Spectral gap of a quantum graph with ten vertices and 14 wires

The wires are AC, BD, BE, BF, CD, CF, DF, GJ of length 1; AB, AH, CE, DG, EI, FG of length 2. The Hamiltonian is −d²/dx², with ψ continuous and outgoing slopes that add up to zero at each vertex, so λ₁ = 0. Bound the gap λ₂. Does an extra wire raise it or lower it?

Bounds are rounded outwards (lower ones down, upper ones up). Percentages and ratios come from the printed bounds.

Cutting AH, EI or GJ disconnects the graph, so rearrangement compares it only with an interval of the same length 20 (Nicaise): λ₂ ≥ π²/400 ≥ 0.0246.

From above, take ψ linear on each wire, with A = −4, B = −1, C = −1, D = 2, E = −4, F = 2, G = 9, H = −8, I = −8, J = 11.

wire | ℓ | ∫ψ′² | ∫ψ | ∫ψ²
AB | 2 | 9/2 | −5 | 14
AC | 1 | 9 | −5/2 | 7
AH | 2 | 8 | −12 | 224/3
BD | 1 | 9 | 1/2 | 1
BE | 1 | 9 | −5/2 | 7
BF | 1 | 9 | 1/2 | 1
CD | 1 | 9 | 1/2 | 1
CE | 2 | 9/2 | −5 | 14
CF | 1 | 9 | 1/2 | 1
DF | 1 | 0 | 2 | 4
DG | 2 | 49/2 | 11 | 206/3
EI | 2 | 8 | −12 | 224/3
FG | 2 | 49/2 | 11 | 206/3
GJ | 1 | 4 | 10 | 301/3
all | 20 | 132 | −3 | 437

With its mean removed, λ₂ ≤ 132/(437 − (−3)²/20) = 2640/8731 ≤ 0.3024.

On all such functions, ∫ψ′² − 0.3∫ψ² has the diagonal (1.5, 3, 3, 3, 1.5, 3, 1.5, 0.3, 0.3, 0.9) and the off-diagonals −1.05 for ℓ = 1 and −0.6 for ℓ = 2. Of its pivots 1.50, 2.76, 2.20, 1.94, 0.493, −6.30, 1.91, 0.174, 0.084, 0.0043, one is negative, so these functions' gap exceeds 0.3. The rest of a general ψ vanishes at the vertices, adds its energy without a cross term, and costs at least π²/4. By Cauchy–Schwarz, 1/λ₂ ≤ 1/0.3 + 4/π², so λ₂ ≥ 0.2674. Dividing the wires into equal elements, the same two arguments give:

length | nodes | lower | upper | width/upper | time
1 | 16 | 0.2780 | 0.2862 | 2.9% | 2 ms
1/2 | 36 | 0.2792 | 0.2812 | 0.71% | 2 ms
1/4 | 76 | 0.27947 | 0.27998 | 0.18% | 5 ms
1/8 | 156 | 0.27954 | 0.27967 | 0.046% | 20 ms

On a wire of length ℓ, a solution of energy k² is fixed by its end values, which allows an exact count. The number of levels below k² is Σ⌊kℓ/π⌋ plus the number of negative Gaussian pivots of the vertex matrix with diagonal Σ cot kℓ and off-diagonals −1/sin kℓ.

Here every kℓ is below π, so only the pivots count.

k | pivots, A to J | count
0.52874 | 2.84, 5.23, 4.19, 3.70, 0.943, −11.4, 3.64, 0.325, 0.138, 1.6×10⁻⁵ | 1
0.52875 | 2.84, 5.23, 4.19, 3.70, 0.943, −11.4, 3.64, 0.325, 0.138, −7.4×10⁻⁵ | 2

The count alone gives 0.279565 ≤ λ₂ ≤ 0.279577, and its lower bound is 11 times the first one.

An extra wire adds both a connection and some length. The same count is repeated for four of the 45 pairs of vertices, starting where the trial ψ differs most.

added | ℓ | trial ψ at its vertices | new λ₂ ≥ | new λ₂ ≤ | change of midpoint
HJ | 1 | −8, 11 | 0.27377 | 0.27378 | −2.1%
HJ | 3 | −8, 11 | 0.20910 | 0.20911 | −25%
HJ | 8 | −8, 11 | 0.097472 | 0.097473 | −65%
DH | 1 | 2, −8 | 0.28795 | 0.28796 | +3.0%
DH | 3 | 2, −8 | 0.28104 | 0.28105 | +0.53%
DH | 8 | 2, −8 | 0.11771 | 0.11772 | −58%
AD | 1 | −4, 2 | 0.29112 | 0.29113 | +4.1%
AD | 3 | −4, 2 | 0.28793 | 0.28794 | +3.0%
AD | 8 | −4, 2 | 0.16356 | 0.16357 | −41%
BF | 1 | −1, 2 | 0.28873 | 0.28874 | +3.3%
BF | 3 | −1, 2 | 0.28164 | 0.28165 | +0.74%
BF | 8 | −1, 2 | 0.17152 | 0.17153 | −39%

Among these, the largest rise is 4.1%, for AD of length 1, and the largest fall is 65%, for HJ of length 8.